Closed-form bounds for a C₁₉H₁₅ radical with three hexagons in the Hubbard model

The molecule is C₁₉H₁₅, with the SMILES C=Cc1cccc2cc([CH]c3ccccc3)ccc12. Its 19 carbons, numbered in that order, have one π orbital each, and the 21 bonds are 1–2–…–16, 17–18–19, 3–19, 7–19, 9–17 and 11–16. The Hamiltonian is H = −t Σ hᵢⱼ + U Σ nᵢ↑nᵢ↓, where hᵢⱼ = Σσ (c†ᵢσ cⱼσ + h.c.) hops along a bond. Here t = 1 and U = 6, so energies are in units of t.

We bracket E₀, the lowest energy of this finite lattice model with 19 π electrons, from the bond graph and its spectrum. Working figures are rounded, while bounds come from interval arithmetic.

Bounds are rounded outwards (lower ones down, upper ones up), and working figures to the nearest. Gaps and percentages come from the printed bounds, and a percentage after “at least” is rounded down.

The graph is bipartite, with the 10 atoms 2, 4, 6, 8, 10, 12, 14, 16, 17 and 19 on one sublattice and nine on the other, so by Lieb's theorem the ground state has spin 1/2. Its adjacency matrix A has one zero eigenvalue, and the others are ±x, where y = x² solves y⁹ − 21y⁸ + 182y⁷ − 851y⁶ + 2359y⁵ − 4010y⁴ + 4164y³ − 2527y² + 798y − 95 = 0. So x = 2.40194, 2.15224, 1.82652, 1.48488, 1.33682, 1 (three times) and 0.52002. Dropping the repulsion gives E₀ ≥ −2Σx ≥ −25.445.

At half filling the repulsion equals 3Σ(nᵢ − 1)². Give each atom all of its repulsion and half of each hop. Its d neighbours act as one orbital with hopping √d/2, so that star's lowest energy is 1.5 − √(2.25 + d). With one of degree 1, 13 of degree 2 and five of degree 3, E₀ ≥ −0.3028 − 13×0.5616 − 5×0.7913 = −11.5601.

Langer and Mattis's bound splits H − 28.5 by spin, into two copies of Tσ + 1.5Σsᵢ(nᵢσ − ½), where Tσ is one spin's hopping and sᵢ = 2nᵢ,−σ − 1 = ±1 is conserved. With s the diagonal matrix of those signs, each is at least −½tr√(A² + 2.25 − 1.5(As + sA)). Changing sign on one sublattice reverses only the last term, so by concavity it can be dropped:
E₀ ≥ 28.5 − tr√(A² + 2.25) ≈ 28.5 − 2(2.8318 + 2.6234 + 2.3635 + 2.1107 + 2.0093 + 3×1.8028 + 1.5876) − 1.5 = −10.8694, and the certified bound is E₀ ≥ −10.870.

For upper bounds, let the two spins fill the negative levels of −A with opposite staggered potentials ±Δ. At Δ = 2.7, with ω = √(x² + Δ²), each eigenvalue ±x contributes −x²/ω to the hopping energy and Δ/ω to the total staggered moment.

x | eigenvalues | ω | x²/ω | Δ/ω
2.40194 | 2 | 3.61377 | 1.59648 | 0.74714
2.15224 | 2 | 3.45284 | 1.34154 | 0.78196
1.82652 | 2 | 3.25978 | 1.02344 | 0.82828
1.48488 | 2 | 3.08137 | 0.71555 | 0.87623
1.33682 | 2 | 3.01282 | 0.59316 | 0.89617
1.00000 | 6 | 2.87924 | 0.34731 | 0.93775
0.52002 | 2 | 2.74962 | 0.09835 | 0.98195
0.00000 | 1 | 2.70000 | 0.00000 | 1.00000

The hopping energy is −12.82090, and the moment per atom is m = 0.886840. Each atom's double occupancy is (1 − mᵢ²)/4, and uneven moments only lower the total, so this spin-density wave's repulsion is at most 28.5(1 − m²) ≈ 6.08517, and E₀ ≤ −6.735. A self-consistent unrestricted determinant reaches −6.754, with |n↑ − n↓| = 0.94 (1), 0.90 (10), 0.89 (2, 4, 5, 6, 8, 12, 13, 14, 15, 16, 17, 18) and 0.84 (3, 7, 9, 11, 19) on the atoms in brackets.

A product of singlets puts the six-electron ground state on the hexagons {3, 4, 5, 6, 7, 19} and {11, 12, 13, 14, 15, 16} (at most −2.6485 each) and the two-electron one on 1–2, 9–10 and 17–18 (3 − √13 = −0.6056 each), and leaves one electron on atom 8. The other six bonds average to zero, so E₀ ≤ −7.113.

With the product of singlets, −10.870 ≤ E₀ ≤ −7.113, a gap of 53% of that state's binding energy from separate atoms. A matrix-product state of bond dimension 200 reaches −8.634, so at least 40% of that gap is on the upper side. Redoing the closed-form constructions at other U gives:

U | E₀ ≥ | ≤ spin-density wave | ≤ product of singlets | gap to the best of these
0.5 | −23.316 | −23.076 | −19.847 | 1.0%
1 | −21.421 | −20.716 | −17.886 | 3.4%
2 | −18.253 | −16.072 | −14.527 | 14%
4 | −13.774 | −9.681 | −9.822 | 40%
8 | −8.887 | −5.135 | −5.512 | 61%
16 | −4.985 | −2.610 | −2.859 | 74%